Delsarte–Yudin bounds for 28 particles on the sphere S³ with the Yukawa repulsion exp(−2.5r)/r

N = 28 classical particles lie on the unit sphere in ℝ⁴, and r is the chord between two. The energy E sums exp(−2.5r)/r over all 378 pairs, and E₀ is its minimum.

Bounds are rounded outwards (lower ones down, upper ones up). Gaps come from the printed bounds, and shares of the gap are rounded so that they add up.

Write exp(−2.5r)/r as f(t), with t = x·y = 1 − r²/2. The zonal polynomials of S³ are P₁ = t, P₂ = (4t² − 1)/3, P₃ = 2t³ − t, P₄ = (16t⁴ − 12t² + 1)/5, P₅ = (16t⁵ − 16t³ + 3t)/3, P₆ = (64t⁶ − 80t⁴ + 24t² − 1)/7, … By the addition theorem, each structure factor S_k = 1 + (1/14) Σ_pairs P_k(t) is a sum of squares. For h = Σ c_k P_k,
E = 392 c₀ − 14 h(1) + Σ_pairs (f − h) + 14 Σ_(k≥1) c_k S_k,
so E₀ ≥ 392 c₀ − 14 h(1) if h ≤ f and c₁, c₂, … ≥ 0.

Where should h touch f? The uniform moments are ⟨t^j⟩ = 0, 1/4, 0, 1/8, 0, 5/64, … If S₁ to S_m vanished, a particle's 27 partners would have Σ t^j = 28⟨t^j⟩ − 1 = −1, 6, −1, 5/2, −1, 19/16, … up to j = m. Rule m, the Gauss or Radau quadrature for these sums, puts w partners at each root t of a polynomial. As f's derivatives are nonnegative, its Hermite interpolant there is an h ≤ f. Each has c_k ≥ 0, and proves E₀ ≥ 14 Σ w f. The last column is the rule's own 1 + Σ w P_(m+1)(t), which no real configuration can make negative. All entries are calculated from the unrounded t and w.
m | polynomial | t (w) | f(t) | lower bound | S_(m+1)
1 | 27t + 1 | −1/27 (27) | 0.01896 | 7.16 | −8.0
2 | (t + 1)(26t − 5) | −1 (5.19), 5/26 (21.81) | 0.003369, 0.03280 | 10.25 | −8.1
3 | 23t² + 3t − 5 | −0.536 (12.69), 0.406 (14.31) | 0.007133, 0.06006 | 13.29 | −3.4
4 | (t + 1)(30t² − 4t − 5) | −1 (1.69), −0.347 (13.86), 0.480 (11.45) | 0.003369, 0.01006, 0.07669 | 14.324 | −2.5
5 | 14t³ + 6t² − 5t − 1 | −0.771 (5.01), −0.178 (12.29), 0.521 (9.7) | 0.004805, 0.01405, 0.08835 | 14.749 | 0.57
At m = 6 the rule needs w = −1.4 at t = −1. Rule 5 has S₇ = 4.6, S₈ = 1.2, S₉ = −1.5, S₁₀ = 1.1, S₁₁ = 1.0.

For an explicit h of degree 5, round the nodes to −0.8, −0.8, −0.2, −0.2, 0.5, 0.5 (doubled where h is tangent). Calculated unrounded and shown to 5 decimals, f's divided differences are
order 0: 0.00459, 0.00459, 0.01342, 0.01342, 0.08208, 0.08208
order 1: 0.00732, 0.01472, 0.02726, 0.09809, 0.2873
order 2: 0.01233, 0.02089, 0.10119, 0.2703
order 3: 0.01426, 0.06177, 0.24159
order 4: 0.03655, 0.13832
order 5: 0.07829
h = 0.00459 + 0.00732(t + 0.8) + 0.01233(t + 0.8)² + 0.01426(t + 0.8)²(t + 0.2) + 0.03655(t + 0.8)²(t + 0.2)² + 0.07829(t + 0.8)²(t + 0.2)²(t − 0.5)
= 0.0201 + 0.04192t + 0.05962t² + 0.1124t³ + 0.15398t⁴ + 0.07829t⁵
= 0.05425 + 0.12258 P₁ + 0.13133 P₂ + 0.09535 P₃ + 0.04812 P₄ + 0.01468 P₅.
Here f − h = (t + 0.8)²(t + 0.2)²(t − 0.5)² f⁽⁶⁾(ξ)/720 ≥ 0, h(1) = 0.46631 and E₀ ≥ 14.73.

Rule 5 violates S₉ ≥ 0. Linear programs go further, with h ≤ f proved in interval arithmetic.
degree | k > 5 held at S_k ≈ 0 | nearest shells t (w) with w ≥ 0.01, uncertified | lower bound | next S_k ≤ −0.002 (k ≤ 20) | seconds
9 | 9 | −0.423 (4.66), −0.097 (9.21), 0.527 (9.34) | 14.793 | S₁₀ = −0.10 | 0.04
10 | 9, 10 | −0.407 (4.87), −0.092 (8.92), 0.527 (9.34) | 14.793 | – | 0.04

The best of 1000 numerical descents has, numerically, 4 kinds of site (8 + 8 + 8 + 4), with t from −0.906 to 0.643. Its verified energy gives 14.793 ≤ E₀ ≤ 14.915. Relative to the upper bound, the gap is 52% at degree 1, 31% at 2, 11% at 3, 4.0% at 4, 1.1% at 5, 0.82% at 9 and 0.82% at 10.

Of the remaining gap of 0.122, Σ (f − h) supplies 75.7% (all shares are uncertified, and from unrounded values). Here the trial's pairs are assigned to the relaxed optimum's nearest shell in t:
r | partners, relaxed | partners, trial | share of gap
0.972 | 9.34 | 9.43 | 56.0%
1.478 | 8.92 | 7.86 | 10.5%
1.677 | 4.87 | 5.71 | 1.2%
1.901 | 3.87 | 4 | 8.0%
The S_k supply 24.3%. Forbidding P_k at degree 10 adds the last column to the relative gap. A 0 means zero within the solvers' tolerance.
k | c_k | relaxed S_k | trial S_k | share of gap | loss
1 | 0.126 | 0 | 0 | 0% | 84%
2 | 0.137 | 0 | 0.00089 | 1.4% | 46%
3 | 0.103 | 0 | 0.0012 | 1.4% | 25%
4 | 0.0533 | 0 | 0.013 | 8.0% | 9.7%
5 | 0.0189 | 0 | 0.018 | 3.9% | 2.6%
6 | 0 | 0.98 | 1.4 | 0% | 0
7 | 0 | 3.7 | 3.2 | 0% | 0
8 | 0 | 1.1 | 0.70 | 0% | 0
9 | 0.00256 | 0 | 0.28 | 8.2% | 0.29%
10 | 0.000154 | 0 | 0.76 | 1.4% | 0.00069%

No slack term can exceed the gap, so a ground state has every r ≥ 0.58 (by interval bounds on the last f − h; the trial's least is 0.845) and S₁ ≤ 0.122/(14c₁) ≤ 0.070, or |Σx| ≤ 1.4.